Delsarte–Yudin bounds for 28 particles on the sphere S⁶ with the harmonic contact repulsion max(0, 1 − r/1.7)²

N = 28 classical particles lie on the unit sphere in ℝ⁷, and r is the chord between two. The energy E sums max(0, 1 − r/1.7)² over all 378 pairs, and E₀ is its minimum. Particles may coincide.

Bounds are rounded outwards (lower ones down, upper ones up). Gaps and the slack on the trial come from the printed bounds.

Write max(0, 1 − r/1.7)² as f(t), with t = x·y = 1 − r²/2. The zonal polynomials of S⁶ are P₁ = t, P₂ = (7t² − 1)/6, P₃ = (3t³ − t)/2, P₄ = (33t⁴ − 18t² + 1)/16, P₅ = (143t⁵ − 110t³ + 15t)/48, … By the addition theorem, each structure factor S_k = 1 + (1/14) Σ_pairs P_k(t) is a sum of squares. For h = Σ c_k P_k,
E = 392 c₀ − 14 h(1) + Σ_pairs (f − h) + 14 Σ_(k≥1) c_k S_k,
so E₀ ≥ 392 c₀ − 14 h(1) if h ≤ f and c₁, c₂, … ≥ 0. Numerically f = 0.0618 + 0.188 P₁ + 0.219 P₂ + 0.124 P₃ + 0.0597 P₄ + 0.0551 P₅ + 0.0371 P₆ + 0.0223 P₇ + 0.0270 P₈ + … No coefficient with 1 ≤ k ≤ 20 is below −10⁻⁵.

Linear programs find h, and interval arithmetic proves h ≤ f. The dual optimum (uncertified) gives a particle w partners at each contact point t, and its first negative S_k shows the least degree worth trying next.
degree | t (w) with w ≥ 0.01 | f(t) | lower bound | next S_k ≤ −0.002 (k ≤ 14) | seconds
1 | −0.037 (27) | 0.023 | 8.83 | S₂ = −3.5 | 0.08
2 | −1 (2.9), 0.077 (24.1) | 0, 0.04 | 13.62 | S₃ = −2.8 | 0.1
3 | −0.81 (1.9), −0.276 (11.1), 0.256 (14) | 0, 0.004, 0.08 | 16.2208 | – | 0.09

The best of 300 descents has, numerically, the same distances around every particle. Its pairs lie at t = −1 (×14), −0.277 (×182), 0.277 (×182), where f = 0, 0.003576, 0.08574 (at the unrounded t). Its S_k start 0, 0, 0, 1.7, 0, 2.6, 0, 1.5. Its verified energy gives 16.2208 ≤ E₀ ≤ 16.2562. Random positions average 23.347, so the correlation energy (the amount that the upper bound saves) is 7.091. Relative to the correlation energy, the gap is 105% at degree 1, 37% at 2 and 0.50% at 3.

A short certificate is exactly
h = 0.05899 + 0.1758 P₁ + 0.1864 P₂ + 0.072 P₃,
with h ≤ f proved on 20 subintervals. It has h(1) = 0.49319 against f(1) = 1, so E₀ ≥ 16.2194. Its slack on the trial is 0.0368. From unrounded values, the S_k supply under 0.1% of that. The table shares out the rest, assigning the trial's pairs to the nearest local minimum of f − h.
t | P₁, P₂, P₃ | f | h | pairs | share of slack
−0.809 | −0.809, 0.597, −0.39 | 0 | −0.00003 | 14 | 91.9%
−0.275 | −0.275, −0.078, 0.106 | 0.00368 | 0.00368 | 182 | 1.0%
0.255 | 0.255, −0.091, −0.103 | 0.07951 | 0.07950 | 182 | 7.1%

The same h gives E₀ ≥ 0.029495N² − 0.246595N for every N.
N | lower | upper
26 | 13.5271 | 13.5638
27 | 14.8437 | 14.8887
28 | 16.2194 | 16.2562
29 | 17.6540 | 17.7088
30 | 19.1476 | 19.2162